7 repelling beads joined by 10 springs

Classical beads a to g move in three dimensions. Each of the springs ab, ad, bc, bd, be, cd, cg, de, ef, fg has the energy r²/2, and each of the 21 pairs of beads adds 1/r², r being their distance. Springs can cross. Enclose the lowest energy E₀.

Bounds are rounded outwards (lower ones down, upper ones up), the best c down, and energies in other dimensions up. Gaps come from the printed bounds.

For any w > 0, 1/r² ≥ m(w) − wr²/2 with m = √(2w), and equality at w = 2/r⁴. Giving each pair a weight w leaves Σ m(w) plus a quadratic form in the positions, with the matrix Ω = L − L(w), where L is the springs' graph Laplacian and L(w) that of the weights. So Ω ⪰ 0 proves E₀ ≥ Σ m(w).

Equal weights. The degrees are 2, 4, 3, 4, 3, 2, 2, and det(λ − L) = λ(λ − 1)(λ − 2)(λ − 4)(λ − 5)(λ² − 8λ + 14). Its lowest nonzero root, 1, must cover the eigenvalue 7w of L(w), so w = 0.1428 (rounded down) and E₀ ≥ 11.22.

Paths. There are 10, 9, 2 pairs at graph distances D = 1, 2, 3. Try w = c/D⁴. By Cauchy–Schwarz a pair's r² is at most D times the sum of r² along a shortest path, so it loads each spring there by c/D³, shared equally among such paths. The loads, divided by c, are
cg ef: 1 + 3/8 + 1/27 = 1.412
bc be cd de: 1 + 2/8 + (1/2)/27 = 1.2685
fg: 1 + 2/8 = 1.25
ab ad: 1 + 1/8 + 1/27 = 1.162
bd: 1
Loads up to 1 keep Ω ⪰ 0, so c ≈ 0.7082. The unrounded c gives m ≈ 1.1901, 0.2975, 0.1322 and E₀ ≥ 14.84. Testing Ω directly allows c = 0.7893, for 15.67.

Free weights. E is convex in the Gram matrix of the beads, so its minimum in 6 dimensions is easy to find, and its unrounded distances give the best w, here rounded down.
pairs | D | r | w | m
ab ad | 1 | 1.262 | 0.789 | 1.25618
bc be cd de | 1 | 1.314 | 0.671 | 1.15845
bd | 1 | 1.100 | 1.36 | 1.64924
cg ef | 1 | 1.345 | 0.611 | 1.10544
fg | 1 | 1.294 | 0.713 | 1.19415
ac ae | 2 | 2.140 | 0.0954 | 0.43681
bf bg df dg | 2 | 2.311 | 0.0701 | 0.37443
ce | 2 | 1.730 | 0.223 | 0.66783
cf eg | 2 | 2.012 | 0.122 | 0.49396
af ag | 3 | 3.347 | 0.0159 | 0.17833
Ω has the diagonal 0.199, 0.369, 0.607, 0.369, 0.607, 0.398, 0.398, and exact elimination finds only the positive pivots 0.199, 0.146, 0.204, 0.02, 0.003, 0.002. So E₀ ≥ 16.5841. Weights of 14 digits (<0.01 s) give 16.590882, and with the best of 150 descents in 3D,
16.590882 ≤ E₀ ≤ 16.590883.

Relative to the upper bound, the gap is 32% with equal weights, 11% with paths, 5.6% with the best c and under 0.0001% with free weights. The relaxed optimum spans 3 dimensions (numerically), with Σx² = 8.58, 2.33, 0.605 along its principal axes. The best energies found in 1D (22.5343) and in 2D (17.1189) obey the same bound.